Casimir bounds for Ni₇Cr as a cube

Site 1 is Cr³⁺ (s = 3/2); sites 2…8 are Ni²⁺ (s = 1). H = Σ J Sᵢ·Sⱼ over 12 bonds (model values, cm⁻¹):
J = 16 on 1–2, 1–4, 1–6
J = 10 on 2–3, 2–7, 3–4, 3–8, 4–5, 5–6, 5–8, 6–7, 7–8
Bound E₀, the lowest of its 8748 energies, by splitting H into solvable pieces.

Bounds are rounded outwards (lower ones down, upper ones up). Gaps, the slack and its shares come from the printed numbers.

If H is a sum of pieces, E₀ is at least the sum of their lowest eigenvalues. S(A) sums the spins on the sites A, so S(A)² = Σ s(s+1) + 2Σ Sᵢ·Sⱼ. Two such spins of sizes a and b, coupled to c (written a ⊗ b → c), have S(A)·S(B) = [c(c+1) − a(a+1) − b(b+1)]/2. Images are under the 6 symmetries generated by (3 7)(4 6) and (2 4)(5 7).

Minimizing each bond, E₀ ≥ −3×16×1×(3/2 + 1) − 9×10×1×(1 + 1) = −300. That would need S₂·S(1,3,7) = −2.5 − 2×2 = −6.5, below its minimum −4.5.

A star is a site with some of its neighbours. A linear program shares the couplings among stars:
  6 S₁·S(2,4,6) ≥ −6×(3/2)×(3 + 1) = −36
  10 S₂·S(1,3,7) ≥ −10×1×(7/2 + 1) = −45; likewise S₄·S(1,3,5) and S₆·S(1,5,7)
  10 S₈·S(3,5,7) ≥ −10×1×(3 + 1) = −40
Pairs in several pieces get their full J: 10 + 6 = 16 on 1–2 (and pairs equivalent by symmetry). So E₀ ≥ −36 − 3×45 − 40 = −211. Bicliques such as S(1,3)·S(2,4) gain nothing.

Any state's mean energy bounds E₀ from above. A collinear state with 2, 4, 6, 8 down satisfies every bond and gives −3×24 − 9×10 = −162. In a coupled state Sᵢ acts as gᵢS(A) (projection theorem), with g = 1 at first. Joining A to B adds the energy K times the product S(A)·S(B), where K = Σ J gᵢgⱼ over the bonds between them:
  Align S(2,4,6) to 3: g = 1/3.
  Align S(3,5,7) to 3: g = 1/3.
  S(3,5,7) with S₈, 3 ⊗ 1 → 2: product (6 − 12 − 2)/2 = −4, K = 3×10×(1/3) = 10, energy −40; g scales by (12 − 4)/6 = 4/3 and −1/3.
  S₁ with S(3,5,7,8), 3/2 ⊗ 2 → 7/2: product (15.75 − 3.75 − 6)/2 = 3, K = 0, energy 0; g scales by (3.75 + 3)/15.75 = 3/7 and 4/7.
  S(1,3,5,7,8) with S(2,4,6), 7/2 ⊗ 3 → 1/2: product (0.75 − 15.75 − 12)/2 = −13.5, K = 3×16×(1/3)×(3/7) + 6×10×(16/63)×(1/3) = 752/63, energy −1128/7.
So E₀ ≤ −40 − 1128/7 = −1408/7, with S = 1/2.

method | certified E₀ | relative gap to −205.60
12 bonds | ≥ −300.00 | 46%
+ 32 stars | ≥ −211.00 | 2.6%
+ 6 bicliques | ≥ −211.00 | 2.6%
+ mixtures of S(A)², S(B)², S(A)·S(B) (0.1 s) | ≥ −211.00 | 2.6%
SDP, ⟨O†O⟩ ≥ 0 for O linear in the spins (9 moments, <0.1 s) | ≥ −311.46 | 51%
SDP, O quadratic (100 moments, 0.2 s) | ≥ −206.27 | 0.33%
collinear | ≤ −162.00 | 21%
coupled | ≤ −201.14 | 2.2%
diagonalization (blocks ≤ 329, 0.2 s) | −205.61 to −205.60 | 0

Uncertified ⟨Sᵢ·Sⱼ⟩, averaged over images, in the ground state (coupled state in brackets): −1.94 (−1.93) on 1–2, −1.22 (−1.14) on 2–3, −1.31 (−1.33) on 3–8. The last split's slack, −205.6 + 211 = 5.4, divides among its pieces by how far their means in that state (from unrounded correlations) exceed their minima:
piece | mean | minimum | share with images
10 S₂·S(1,3,7) | −43.83 | −45 | 65%
6 S₁·S(2,4,6) | −34.93 | −36 | 20%
10 S₈·S(3,5,7) | −39.19 | −40 | 15%

Diagonalization finds S = 1/2 for the ground state. It puts other total spins, led by 3/2, above −192.38, so at least 13.22 cm⁻¹ higher.